Two-electron density-matrix bounds for SnBr₂, (14e, 10o)

The model geometry is C2v, with these bond lengths in Å: each Sn–Br 2.54. Angle: Br1–Sn–Br2 100°. H is the Coulomb Hamiltonian of 14 electrons in the 10 natural orbitals of a ¹A₁ CASSCF/def2-SVP (core potential on Sn) solution, with 39 inner orbitals (15 a₁, 5 a₂, 6 b₁, 13 b₂) kept full. This finite model is defined by its integrals in double precision, and its lower bounds say nothing about the continuum.

Orbitals (C2v labels; main atomic weights):
1 (a₁): nonbonding; Br 4p 95%
2 (b₂): nonbonding; Br 4p 97%
3 (a₂): nonbonding π; Br 4p 99%
4 (b₁): π(Sn–Br); Br 4p 89%, Sn 5p 11%
5 (a₁): σ(Sn–Br); Br 4p 64%, Sn 5s 26%
6 (b₂): σ(Sn–Br); Br 4p 81%, Sn 5p 17%
7 (a₁): on Sn; Sn 5s 62%, Sn 5p 24%
8 (b₁): Sn 5pπ
9 (a₁): σ*(Sn–Br); Sn 5p 53%, Br 4p 25%, non-valence 11%
10 (b₂): σ*(Sn–Br); Sn 5p 64%, Br 4p 20%, non-valence 13%

The determinant Φ with occupations |2222222000⟩ lies at −5357.6695 hartree. E is H's lowest singlet eigenvalue, in millihartree (mEh) from there, and −E will be called the correlation energy. How closely does each positivity condition bound E, and what does it forbid?

Energy bounds are rounded outwards (lower ones down, upper ones up). The gaps and percentages that follow come from the printed numbers, and are rounded down where marked ≥.

⟨H⟩ is linear in the one- and two-electron density matrices (the moments), so its minimum under conditions that every state obeys is a lower bound, here certified in interval arithmetic. The minimizing moments are called the optimum. With annihilators a, occupations n = a†a and their total N, ⟨B†B⟩ ≥ 0 for any linear combination B of monomials aa (D), a†a† (Q) or a†a (G). For aaa (T1) or a†aa (T2), the three-electron terms cancel in ⟨B†B + BB†⟩ ≥ 0. The moments are spin-invariant, and obey the sum rules ⟨X(N − 14)⟩ = ⟨XS_z⟩ = 0 for X = 1 or a†a. So the 14 electrons form 28 singlet and 63 triplet pairs, and the 6 holes 6 and 9. The 737 distinct moments fill blocks of these sizes.
operators | A₁ | A₂ | B₁ | B₂
D, Q, spin 0 | 20 | 10 | 11 | 14
D, Q, spin 1 | 10 | 10 | 11 | 14
G, spin 0 | 30 | 20 | 22 | 28
G, spin 1 | 30 | 20 | 22 | 28
T1, spin 1/2 | 88 | 77 | 78 | 87
T1, spin 3/2 | 26 | 34 | 30 | 30
T2, spin 1/2 | 268 | 232 | 236 | 264
T2, spin 3/2 | 114 | 111 | 108 | 117

H couples Φ by V = 67 mEh to a function with occupations |2222220200⟩ that lies Δ = 406 above it, so those two alone reach about Δ/2 − √(V² + Δ²/4) = −11. Full CI (1,294 ¹A₁ functions) gives a state Ψ with the leading weights |2222222000⟩ 0.944, |2222220200⟩ 0.019, |2222112011⟩ 0.0042, |2222220002⟩ 0.0030, |2222211011⟩ 0.0026, |2222022020⟩ 0.0025 and occupations 1.998, 1.997, 1.994, 1.992, 1.983, 1.978, 1.944, 0.056, 0.030, 0.028. Ψ proves E ≤ −42.8637 and is numerically exact, so a lower bound's gap to that is its own slack. Among cheaper upper bounds, CISD (74 functions) gives −40.1, CISDT (308 functions) gives −41.81 and CISDTQ (785 functions) gives −42.822.

In the ladder, Pauli caps each spin orbital at one electron. An eigenvalue is the least value of a condition's mean square over B with coefficients of norm 1, and the last column has those below −10⁻⁵ of the next two conditions, at each optimum.
conditions | E ≥ | gap | gap over −E | seconds | eigenvalues
D | −11454 | 11411.1363 | 26622% | 0.4 | Q −6.0, G −42
D+Pauli | −8988 | 8945.1363 | 20869% | 0.3 | Q −1.0, G −11
DQ | −138.3 | 95.4363 | 223% | 0.4 | G −0.52, T1 −0.14
DG | −65.6 | 22.7363 | 53% | 0.5 | Q −0.054, T1 −0.035
DQG | −47.18 | 4.3163 | 10% | 0.6 | T1 −0.0066, T2 −0.0086
DQG+T1 | −45.51 | 2.6463 | 6.2% | 1.7 | T2 −0.0027
DQG+T2 | −42.9611 | 0.0974 | 0.23% | 12 | –
DQG+T1+T2 | −42.9611 | 0.0974 | 0.23% | 13 | –

D alone lets orbital 6 [σ(Sn–Br)] hold 5.83 electrons, and Pauli closes 22% of the D gap.

The D+Pauli optimum violates Q, for example on orbitals 1 [nonbonding] and 3 [nonbonding π]. For B = a†₁↑a†₃↑, B†B = (1−n₁↑)(1−n₃↑) = 1 − n₁↑ − n₃↑ + n₁↑n₃↑ has the rounded mean 0.000 in Ψ, but −0.990 in that optimum. In all, Q closes 99% of the D+Pauli gap. Imposing this inequality alone gains next to nothing. All of Q on these 2 orbitals gains next to nothing.

The DQ optimum violates G, for example on orbitals 9, 10 [σ*(Sn–Br)]. For B = a†₉↑a₁₀↑, B†B = (1−n₉↑)n₁₀↑ = n₁₀↑ − n₉↑n₁₀↑ has the mean 0.013 in Ψ, but −0.050 in that optimum. In all, G closes 95% of the DQ gap. Imposing this inequality alone gives E ≥ −135.4, or 3.2% of the gain from G. All of G on these 2 orbitals gives E ≥ −134.3, or 4.4% of that gain.

The DG optimum violates Q, for example on orbitals 1, 2 [nonbonding]. Take B₁ = a†₁↑a†₁↓ and B₂ = a†₂↑a†₂↓.
rounded mean of | Ψ | DG
B₁†B₁ = (1−n₁↑)(1−n₁↓) = 1 − n₁↑ − n₁↓ + n₁↑n₁↓ | 0.000 | 0.004
B₂†B₂ = (1−n₂↑)(1−n₂↓) = 1 − n₂↑ − n₂↓ + n₂↑n₂↓ | 0.000 | 0.001
B₁†B₂ = a₁↓a₁↑a†₂↑a†₂↓ = a†₂↑a†₂↓a₁↓a₁↑ | 0.000 | −0.014
In the last column the cross term's size exceeds the Cauchy–Schwarz limit √(0.004×0.001) = 0.002. For B = B₁ + B₂, ⟨B†B⟩ = 0.004 + 0.001 − 2×0.014 = −0.023, against 0.000 in Ψ. In all, Q closes 81% of the DG gap. Imposing this 2×2 block alone gains next to nothing. All of Q on these 2 orbitals gives E ≥ −64.8, or 4.3% of the gain from Q.

The DQG optimum violates T1, for example on orbitals 5 [σ(Sn–Br)], 7 [on Sn], 8 [Sn 5pπ] and 10 [σ*(Sn–Br)]. Take B₁ = a₁₀↑a₈↑a₅↓ and B₂ = a₁₀↑a₈↑a₇↓ (braces are anticommutators).
rounded mean of | Ψ | DQG
{B₁†, B₁} = n₅↓n₈↑n₁₀↑ + (1−n₅↓)(1−n₈↑)(1−n₁₀↑) = 1 − n₅↓ − n₈↑ − n₁₀↑ + n₅↓n₈↑ + n₅↓n₁₀↑ + n₈↑n₁₀↑ | 0.0057 | 0.0075
{B₂†, B₂} = n₇↓n₈↑n₁₀↑ + (1−n₇↓)(1−n₈↑)(1−n₁₀↑) | 0.0044 | 0.0009
{B₁†, B₂} = [n₈↑n₁₀↑ − (1−n₈↑)(1−n₁₀↑)]a†₅↓a₇↓ = −(1 − n₈↑ − n₁₀↑)a†₅↓a₇↓ | −0.0026 | −0.0050
In the last column the cross term's size exceeds the Cauchy–Schwarz limit √(0.0075×0.0009) = 0.0026. For B = B₁ + 2B₂, ⟨B†B + BB†⟩ = 0.0075 + 4×0.0009 − 4×0.0050 = −0.0089, against 0.0129 in Ψ. In all, T1 closes 39% of the DQG gap. Imposing this 2×2 block alone gives E ≥ −47.13, or 3.0% of the gain from T1. All of T1 on these 4 orbitals gives E ≥ −47.05, or 7.8% of that gain.

The DQG optimum violates T2, for example on orbitals 5 [σ(Sn–Br)], 7 [on Sn] and 8 [Sn 5pπ]. Take B₁ = a†₅↓a₈↑a₇↑ and B₂ = a†₅↓a₈↑a₅↑.
rounded mean of | Ψ | DQG
{B₁†, B₁} = (1−n₅↓)n₇↑n₈↑ + n₅↓(1−n₇↑)(1−n₈↑) = n₅↓ − n₅↓n₇↑ − n₅↓n₈↑ + n₇↑n₈↑ | 0.0078 | 0.0069
{B₂†, B₂} = n₅↑(1−n₅↓)n₈↑ + (1−n₅↑)n₅↓(1−n₈↑) | 0.0051 | 0.0017
{B₁†, B₂} = [(1−n₅↓)n₈↑ − n₅↓(1−n₈↑)]a†₇↑a₅↑ = −(n₅↓ − n₈↑)a†₇↑a₅↑ | −0.0035 | −0.0054
In the last column the cross term's size exceeds the Cauchy–Schwarz limit √(0.0069×0.0017) = 0.0034. For B = B₁ + B₂, ⟨B†B + BB†⟩ = 0.0069 + 0.0017 − 2×0.0054 = −0.0022, against 0.0059 in Ψ. In all, T2 closes 98% of the DQG gap. Imposing this 2×2 block alone gives E ≥ −47.14, or 0.9% of the gain from T2. All of T2 on these 3 orbitals gives E ≥ −46.86, or 7.6% of that gain.

The DQG+T1 optimum violates T2, for example on orbitals 5 [σ(Sn–Br)] and 7 [on Sn]. Take B₁ = a†₇↓a₇↑a₅↑ and B₂ = a†₅↓a₇↑a₅↑.
rounded mean of | Ψ | DQG+T1
{B₁†, B₁} = n₅↑n₇↑(1−n₇↓) + (1−n₅↑)(1−n₇↑)n₇↓ = n₇↓ + n₅↑n₇↑ − n₅↑n₇↓ − n₇↑n₇↓ | 0.0032 | 0.0039
{B₂†, B₂} = n₅↑(1−n₅↓)n₇↑ + (1−n₅↑)n₅↓(1−n₇↑) | 0.0039 | 0.0027
{B₁†, B₂} = −[n₅↑n₇↑ − (1−n₅↑)(1−n₇↑)]a†₅↓a₇↓ = (1 − n₅↑ − n₇↑)a†₅↓a₇↓ | −0.0033 | −0.0042
In the last column the cross term's size exceeds the Cauchy–Schwarz limit √(0.0039×0.0027) = 0.0032. For B = B₁ + B₂, ⟨B†B + BB†⟩ = 0.0039 + 0.0027 − 2×0.0042 = −0.0018, against 0.0005 in Ψ. In all, T2 closes 96% of the DQG+T1 gap. Imposing this 2×2 block alone gives E ≥ −45.44, or 2.7% of the gain from T2. All of T2 on these 2 orbitals gives E ≥ −45.44, or 2.7% of that gain.

The optima's moments, here and above, are uncertified. In this selection, n with no arrow counts both spins, and S is an orbital's spin.
rounded mean of | Ψ | DQG+T1+T2 | DQG+T1 | DQG | DQ
n₁ | 1.998 | 1.998 | 1.997 | 1.997 | 1.984
n₂ | 1.997 | 1.997 | 1.996 | 1.996 | 1.932
n₃ | 1.994 | 1.994 | 1.992 | 1.992 | 1.971
n₄ | 1.992 | 1.992 | 1.990 | 1.989 | 1.874
n₅ | 1.983 | 1.983 | 1.982 | 1.979 | 1.941
n₆ | 1.978 | 1.978 | 1.976 | 1.975 | 1.914
n₇ | 1.944 | 1.943 | 1.938 | 1.934 | 1.896
n₈ | 0.056 | 0.056 | 0.067 | 0.074 | 0.265
n₉ | 0.030 | 0.030 | 0.033 | 0.033 | 0.112
n₁₀ | 0.028 | 0.028 | 0.030 | 0.031 | 0.110
a†₈↑a†₈↓a₇↓a₇↑ | −0.136 | −0.137 | −0.145 | −0.153 | −0.150
a†₁₀↑a†₁₀↓a₇↓a₇↑ | −0.054 | −0.054 | −0.056 | −0.061 | −0.135
a†₉↑a†₉↓a₅↓a₅↑ | −0.051 | −0.051 | −0.067 | −0.078 | −0.156
S₉·S₁₀ | −0.005 | −0.005 | −0.004 | −0.003 | 0.041
S₄·S₈ | −0.005 | −0.005 | −0.005 | −0.005 | −0.066

So −42.9611 ≤ E ≤ −42.8637. CISD provably holds at least 40.1/47.18 ≥ 84.9% of the correlation energy by DQG, and 40.1/42.9611 ≥ 93.3% by DQG+T1+T2.